4 + 5 unequal charges on the sphere S² with the logarithmic repulsion −ln r

9 classical particles lie on the unit sphere in ℝ³: 4 of kind A with charge q = 1 and 5 of kind B with charge q = 4. A pair at chord distance r has the energy qq′ times −ln r. Enclose the lowest total energy E₀.

Bounds are rounded outwards (lower ones down, upper ones up). Unless stated otherwise, gaps come from the printed bounds.

With t = x·y = 1 − r²/2, two unit charges have f(t) = −½ ln(2 − 2t). The zonal polynomials of S² are P₁ = t, P₂ = (3t² − 1)/2, P₃ = (5t³ − 3t)/2, P₄ = (35t⁴ − 30t² + 3)/8, … By the addition theorem, Σ_ij z_i z_j P_k(t_ij) ≥ 0 for any weights z.

First take z = q. Then any h = Σ c_k P_k ≤ f with c₁, c₂, … ≥ 0 gives E₀ ≥ [576c₀ − 84h(1)]/2, as Σq = 24 and Σq² = 84. That is the Delsarte–Yudin problem for M = 48/7 ≈ 6.857 equal particles. If their low multipoles vanished, a particle's partners would have Σ t^j = M⟨t^j⟩ − 1, with the uniform average ⟨t^j⟩, that is −1, 1.2857, −1, 0.3714, … The best h of degree m touches f at the nodes t of their Gauss or Radau rule, with weights w, and proves 42 Σ w f. The table uses the unrounded t and w.
m | t (w) | f(t) | lower bound
1 | −0.171 (5.86) | −0.4254 | −104.65
2 | −1 (1.27), 1/17 (4.59) | −0.6931, −0.3163 | −97.91
3 | −0.822 (1.82), 0.122 (4.04) | −0.6465, −0.2817 | −97.12

A single h touches f at the same t for all pairs, whatever their charges. Instead give pairs of the kinds a and b their own h_ab = c_ab + Σ G_k[a, b] P_k ≤ f. If the matrices G_k are positive semidefinite, each multipole term T_k = ½ Σ_ij q_i q_j G_k[a_i, a_j] P_k(t_ij) is nonnegative, and E is a constant plus Σ_pairs qq′(f − h_ab) + Σ T_k. A certificate of degree 3, checked in interval arithmetic, is
h_AA = −0.24995 + 0.6663 P₁ + 0.292 P₂ + 0.1562 P₃
h_AB = −0.2545 + 0.5902 P₁ + 0.1942 P₂ + 0.0524 P₃
h_BB = −0.28204 + 0.5228 P₁ + 0.1292 P₂ + 0.0176 P₃
The G_k pass an exact positivity test, with determinants 5.6×10⁻⁶, 1.3×10⁻⁵, 3.4×10⁻⁶. The constant is qq′c_ab for each pair, less ½q² Σ_k G_k[a, a] for each particle:
E₀ ≥ 6 × (−0.24995) + 80 × (−0.2545) + 160 × (−0.28204) − 2 × 1.1145 − 40 × 0.6696 = −95.9991.

Semidefinite programs give the best certificates. The middle columns are the dual optimum's nearest shell with at least 0.05 partners, as t (partners), and are uncertified.
degree | A around A | A around B | B around B | lower bound | seconds
1 | 0.07 (3) | −0.07 (4) | −0.23 (4) | −104.30 | 0.05
2 | 0.427 (3) | 0.218 (2.86) | −0.053 (3.32) | −97.29 | 0.06
3 | 0.683 (2.03) | 0.331 (2.29) | −0.036 (3.23) | −95.995 | 0.09
4 | 0.706 (1.86) | 0.335 (2.31) | −0.041 (3.25) | −95.962 | 0.1
7 | 0.726 (1.02) | 0.378 (2.33) | −0.033 (3.03) | −95.7980 | 0.2
14 | 0.724 (1.05) | 0.378 (2.31) | −0.033 (3.03) | −95.7969 | 0.4

The best of 800 numerical descents (point group C2v) has its nearest pairs in these ranges (up to four in a row).
pairs | t (partners) | energy of all such pairs
A around A | 0.72 (1), −0.47 (1), −0.74 (1) | −1.7331
A around B | 0.37 to 0.36 (2.4), −0.37 (0.8), −0.86 (0.8) | −24.4361
B around B | 0.003 to −0.01 (2.8), −0.7 (0.8), −1 (0.4) | −69.5913
So −95.7969 ≤ E₀ ≤ −95.7605. Relative to the correlation energy (the 48.25 saved over random positions), the gap is 2.8% with a single h of degree 3, and with matrices 18% at degree 1, 3.2% at 2, 0.49% at 3, 0.42% at 4, 0.078% at 7 and 0.075% at 14.

From unrounded values, the last gap comes from T₅ (42%), T₆ (16%), f − h on BB pairs (14%), T₃ (12%) and other terms, each no larger (16% in all). In the degree-14 certificate, the top eigenvectors of G₁, G₂, …, times the charges, weight a B 3.49, 2.55, 1.33, 0.07, −1.01, −1.52 times as much as an A, against the charge ratio 4.